Charge transfer with five strictly correlated electrons on 6 sites of a triangular lattice

A finite lattice model has five electrons, at most two per site. Along two unit vectors at 60°, the sites are A (1,0), B (0,1), C (5,0), D (5,1), E (6,1), F (6,2):

   A       C
  B         D E
               F

The Coulomb pair energy 60/r is rounded to w = 60, 35, 23, 15, 13, 12, 11, 10, 10, 9 at squared distances r² = 1, 3, 7, 16, 21, 25, 31, 36, 39, 43. A pair on one site has w = 180. For 0 ≤ x ≤ 1 the mean occupations are ρ = A 0.1 + x, B 0.2, C 0.6, D 0.9, E 1.2, F 2 − x. A plan is a mixture of configurations (lists of occupied sites) with these means, and V(x) is the least mean repulsion of any plan.

The pair energies are
    A   B   C   D   E   F
A 180  60  15  13  11  10
B     180  13  12  10   9
C         180  60  35  23
D             180  60  35
E                 180  60
F                     180

Lower bounds. For a potential u on the sites, let c be the least of repulsion minus summed u over the 126 configurations. Averaging over a plan gives V(x) ≥ c + Σ u_i ρ_i(x), a line of slope u_A − u_F. Each u below is optimal at the stated x, and a configuration that attains c is in brackets.
1. At x = 0, u = (4, 0, 101, 175, 320, 294) has c = 500 − 1113 = −613 (ADEEF) and Σuρ = 1190.5 − 290x, so V ≥ 577.5 − 290x.
2. At x = 1, u = (123, 0, 42, 102, 220, 194) has c = 403 − 762 = −359 (AADEF) and Σuρ = 781.3 − 71x, so V ≥ 422.3 − 71x.
3. Lines 1 and 2 cross at x ≈ 0.71, where u = (5, 0, 42, 102, 220, 194) has c = 280 − 521 = −241 (ABDEF) and Σuρ = 769.5 − 189x, so V ≥ 528.5 − 189x.
4. Lines 1 and 3 cross at x ≈ 0.49, where u = (5, 0, 102, 162, 280, 254) has c = 322 − 803 = −481 (ACDEF) and Σuρ = 1051.5 − 249x, so V ≥ 570.5 − 249x.
5. Lines 1 and 4 cross at x ≈ 0.17, where u = (4, 0, 101, 162, 307, 281) has c = 500 − 1061 = −561 (ADEEF) and Σuρ = 1137.2 − 277x, so V ≥ 576.2 − 277x.
6. Lines 4 and 5 cross at x ≈ 0.20, where u = (4, 0, 101, 162, 280, 254) has c = 500 − 980 = −480 (ADEEF) and Σuρ = 1050.8 − 250x, so V ≥ 570.8 − 250x.

Upper bounds. At both ends, and wherever the highest line changes, a plan attains it:
x = 0: 0.5 CDEFF + 0.2 BDEFF + 0.1 ADEFF + 0.1 CEEFF + 0.1 DEEFF costs 0.5·571 + 0.2·470 + 0.1·474 + 0.1·716 + 0.1·790 = 577.5.
Lines 1 and 5, x = 1.3/13 = 0.1: 0.5 CDEFF + 0.2 BDEFF + 0.1 ADEEF + 0.1 ADEFF + 0.1 CEEFF costs 0.5·571 + 0.2·470 + 0.1·500 + 0.1·474 + 0.1·716 = 548.5.
Lines 5 and 6, x = 5.4/27 = 0.2: 0.5 CDEFF + 0.2 ADEFF + 0.1 ADEEF + 0.1 BCEEF + 0.1 BDEFF costs 0.5·571 + 0.2·474 + 0.1·500 + 0.1·435 + 0.1·470 = 520.8.
Lines 6 and 4, x = 0.3: 0.4 CDEFF + 0.3 ADEFF + 0.1 ADEEF + 0.1 BCDEF + 0.1 BCEEF costs 0.4·571 + 0.3·474 + 0.1·500 + 0.1·317 + 0.1·435 = 495.8.
Lines 4 and 3, x = 42/60 = 0.7: 0.4 ACDEF + 0.3 ADEFF + 0.1 ADEEF + 0.1 BCDEF + 0.1 BCEEF costs 0.4·322 + 0.3·474 + 0.1·500 + 0.1·317 + 0.1·435 = 396.2.
Lines 3 and 2, x = 106.2/118 = 0.9: 0.5 ACDEF + 0.2 ABDEF + 0.1 ACEEF + 0.1 ADEEF + 0.1 ADEFF costs 0.5·322 + 0.2·280 + 0.1·440 + 0.1·500 + 0.1·474 = 358.4.
x = 1: 0.5 ACDEF + 0.2 ABDEF + 0.1 AADEF + 0.1 ACEEF + 0.1 ADEEF costs 0.5·322 + 0.2·280 + 0.1·403 + 0.1·440 + 0.1·500 = 351.3.
Mixing neighbouring plans attains it in between, so V is exact throughout. Its greatest sag below its end-to-end chord is 22.96, and relative to that the largest gap was 98% with 2 lines, 56% with 3, 4.0% with 4 and 0.42% with 5.

At a kink two potentials are optimal, so their difference stops a combination of counts n from fluctuating:
x | slope | in every optimal plan
0.1 | −290 → −277 | n(ABC) = 1
0.2 | −277 → −250 | n(EF) = 3
0.3 | −250 → −249 | n(AC) = 1
0.7 | −249 → −189 | n(AB) = 1
0.9 | −189 → −71 | n(A) = 1
For any bias b between −189 and −71, V(x) − bx is least at x = 0.9.